Moment hierarchy for the transverse-field Ising ferromagnet on the pendant-spin PtS net, J = (−1, −1, −1), h = 2

Spins 1/2 with Pauli matrices X, Y, Z sit on the infinite PtS net with one extra site hanging from every site. Its 3D cell has eight sites (A1, A2, B1, B2, C1, C2, D1, D2), and B1(0,1,0) is B1 shifted by (0,1,0) cells. Each cell's twelve bonds form three symmetry classes:
class 1, J₁ = −1: A1–B1, A1–B1(0,1,0), A1–B2, A1–B2(0,1,0), A2–B1, A2–B1(1,0,0), A2–B2(0,0,−1), A2–B2(1,0,−1) (making a connected net)
class 2, J₂ = −1: A1–C2, A2–C1 (to the pendant sites, making dimers)
class 3, J₃ = −1: B1–D1, B2–D2 (to the pendant sites, making dimers)
H = Σ J ZᵢZⱼ − h Σ Xᵢ counts each bond once, with h = 2. Bound the ground-state energy per site, e.

Bounds and proved ranges are rounded outwards (lower ends down, upper ends up). Gaps and percentages come from the printed numbers.

Let z₁, z₂, z₃ be the means of ⟨ZZ⟩ over each class and x(A), x(B), x(C), x(D) those of ⟨X⟩ over each letter's sites. Then e = −z₁ − 0.25 z₂ − 0.25 z₃ − 0.5 x(A) − 0.5 x(B) − 0.5 x(C) − 0.5 x(D). Squares give a first bound. Products are symmetrized, so that anticommuting strings cancel, and a string outside H is bounded by ±1.
Call A1 site 0 and B1, B2, B1(0,1,0), B2(0,1,0), C2 sites 1 to 5, with T₁ = Z₀Z₁+Z₀Z₂+Z₀Z₃+Z₀Z₄, T₂ = Z₀Z₅ and T₃ = X₀. For V = −1.41 + 0.25 T₁ + T₃,
  0 ≤ V² = 1.9881 − 0.705 T₁ − 2.82 T₃ + 0.0625 T₁² + 0.5 T₁T₃ + T₃².
On average T₁ = 4z₁, T₃ = x(A), T₁² ≤ 16, T₁T₃ = 0 and T₃² = 1, so −2.82 z₁ − 2.82 x(A) ≥ −3.9881.
Call B1 site 0 and A1, A2, A1(0,−1,0), A2(−1,0,0), D1 sites 1 to 5, with T₁ = Z₀Z₁+Z₀Z₂+Z₀Z₃+Z₀Z₄, T₂ = Z₀Z₅ and T₃ = X₀. For V = −1.41 + 0.25 T₁ + T₃,
  0 ≤ V² = 1.9881 − 0.705 T₁ − 2.82 T₃ + 0.0625 T₁² + 0.5 T₁T₃ + T₃².
On average T₁ = 4z₁, T₃ = x(B), T₁² ≤ 16, T₁T₃ = 0 and T₃² = 1, so −2.82 z₁ − 2.82 x(B) ≥ −3.9881.
Call C1 site 0 and A2 site 1, with T₁ = Z₀Z₁ and T₂ = X₀. For V = −1.12 + 0.5 T₁ + T₂,
  0 ≤ V² = 1.2544 − 1.12 T₁ − 2.24 T₂ + 0.25 T₁² + T₁T₂ + T₂².
On average T₁ = z₂, T₂ = x(C), T₁² = 1, T₁T₂ = 0 and T₂² = 1, so −1.12 z₂ − 2.24 x(C) ≥ −2.5044.
Call D1 site 0 and B1 site 1, with T₁ = Z₀Z₁ and T₂ = X₀. For V = −1.12 + 0.5 T₁ + T₂,
  0 ≤ V² = 1.2544 − 1.12 T₁ − 2.24 T₂ + 0.25 T₁² + T₁T₂ + T₂².
On average T₁ = z₃, T₂ = x(D), T₁² = 1, T₁T₂ = 0 and T₂² = 1, so −1.12 z₃ − 2.24 x(D) ≥ −2.5044.
Multiplying by 0.1773, 0.1773, 0.2232 and 0.2232 and adding gives e ≥ −2.53215 + R, with the remainder R = −0.00003 z₁ − 0.00002 z₂ − 0.00002 z₃ − 0.00002 x(A) − 0.00002 x(B) − 0.00004 x(C) − 0.00004 x(D) (rounded away from zero). Since z₁ ≤ 1, z₂ ≤ 1, z₃ ≤ 1, x(A) ≤ 1, x(B) ≤ 1, x(C) ≤ 1 and x(D) ≤ 1, R ≥ −0.00019. So e ≥ −2.5324.

Any state bounds e from above. These repeat a unit along the given cell vectors, perhaps with commuting or disjoint gates on top, so that interval arithmetic can evaluate them on the infinite lattice.
optimized unit | repeated by | e ≤
eight unentangled spins | (1,0,0) (0,1,0) (0,0,1) | −2.3426
eight spins with 12 commuting gates exp(−iθSᶻSᶻ), one a bond, in local axes | (1,0,0) (0,1,0) (0,0,1) | −2.3534
one 16-site cluster | (1,1,0) (1,0,−1) (1,−1,0) | −2.3522
one 16-site cluster joined by two 4-site gates | (1,1,0) (1,−1,0) (0,0,1) | −2.3540

The matrix ⟨P†Q⟩ over any list of operators is positive semidefinite in every state. A ground state averaged over symmetries keeps its energy, so entries can be equated under translations and 16 point operations, and many vanish or coincide by spin symmetries and time reversal. Optimizing over the remaining entries, or moments, is a semidefinite program, whose dual certificate is verified in interval arithmetic. Lists are centred on A1, B1, C1 and D1, with 1 included, and reach is the sum of an operator's sites' distances from the centre, in bonds. For example, with A1, B1, C2, B2 as sites 0 to 3, the matrix's real part includes
P \ Q | Z₀ | Z₁ | Z₂ | Z₃ | iY₀
Z₀ | 1 | z₁ | z₂ | z₁ | x(A)
Z₁ | z₁ | 1 | ⟨Z₁Z₂⟩ | ⟨Z₁Z₃⟩ | 0
Z₂ | z₂ | ⟨Z₁Z₂⟩ | 1 | ⟨Z₁Z₂⟩ | 0
Z₃ | z₁ | ⟨Z₁Z₃⟩ | ⟨Z₁Z₂⟩ | 1 | 0
iY₀ | x(A) | 0 | 0 | 0 | 1

rung | operators added (how many at each centre) | moments | e ≥ | relative gap to −2.3540 | seconds
1 | X, Y, Z to reach 1 (18+18+6+6); H's own bond strings to reach 1 (5+5+1+1) | 43 | −2.4135 | 2.5% | <0.1
2 | X, Y, Z to reach 3 (162+162+60+60); H's own bond strings to reach 3 (21+21+5+5) | 631 | −2.3797 | 1.1% | 0.4
3 | other Pauli strings on bonds to reach 1 (40+40+8+8) | 1091 | −2.3610 | 0.30% | 0.8
4 | X, Y, Z to reach 4 (360+360+162+162); H's own bond strings to reach 5 (59+59+21+21); other Pauli strings on bonds to reach 3 (168+168+40+40) | 4078 | −2.3572 | 0.14% | 18

Starting from rung 3's −2.3610, each group of operators is either dropped or extended by one shell, and the extensions' gains were used to choose rung 4:
operators | e ≥ if dropped | next reach (how many) | moments | e ≥ if extended
X, Y, Z | −2.3866 | 4 (360+360+162+162) | 2174 | −2.3598
H's own bond strings | −2.3612 | 5 (59+59+21+21) | 1446 | −2.3609
other Pauli strings on bonds | −2.3797 | 3 (168+168+40+40) | 2276 | −2.3580
Dropping X, Y, Z costs most, 0.0256 or 366% of that rung's gap. Of the extensions that were run, that of other Pauli strings on bonds gains most, 0.003 or 43% of that rung's gap.

Rung 4 raises the −2.5324 worked out above to −2.3572, with a separate certificate that isn't printed. So −2.3572 ≤ e ≤ −2.3540, which is 0.0114 to 0.0146 below the unentangled state's −2.3426. Quantum Monte Carlo on 1152 sites at temperature 1/10 gives an uncertified −2.3542 ± 0.0005. Minimizing and maximizing a mean under rung 3 and e ≤ −2.3540 bounds it too.
symmetry-averaged mean | rung 4, uncertified | best trial state | proved range
z₁ | 0.760 | 0.768 | 0.667 to 0.833
z₂ | 0.382 | 0.380 | 0.244 to 0.511
z₃ | 0.382 | 0.380 | not run
x(A) | 0.490 | 0.480 | not run
x(B) | 0.490 | 0.480 | not run
x(C) | 0.916 | 0.916 | not run
x(D) | 0.916 | 0.916 | 0.841 to 0.968
ZZ on A1–D1 (2 steps) | 0.344 | not run | 0.206 to 0.472
ZZ on A1–A1(0,1,0) (2 steps) | 0.750 | not run | 0.614 to 0.850
ZZ on A1–B1(1,0,0) (3 steps) | 0.745 | not run | 0.615 to 0.826
ZZ on A1–C2(0,1,0) (3 steps) | 0.339 | not run | not run
ZZ on A1–A1(1,0,0) (4 steps) | 0.744 | not run | not run

At other values of h, rung 3 and a state with commuting gates, its repeating unit and angles chosen afresh for each row, give these bounds, beside some of the rung's uncertified means:
h | e ≥ | e ≤ | relative gap | x(A) | x(B) | x(C) | x(D) | ZZ on A1–D1
0.5 | −1.5720 | −1.5719 | 0.0064% | 0.10 | 0.10 | 0.45 | 0.45 | 0.89
1 | −1.7626 | −1.7615 | 0.062% | 0.22 | 0.22 | 0.72 | 0.72 | 0.68
1.5 | −2.0329 | −2.0294 | 0.17% | 0.36 | 0.36 | 0.85 | 0.85 | 0.49
2.5 | −2.7376 | −2.7244 | 0.48% | 0.64 | 0.64 | 0.95 | 0.95 | 0.22
3 | −3.1582 | −3.1398 | 0.59% | 0.79 | 0.79 | 0.97 | 0.97 | 0.12
4 | −4.0991 | −4.0901 | 0.22% | 0.95 | 0.95 | 0.99 | 0.99 | 0.03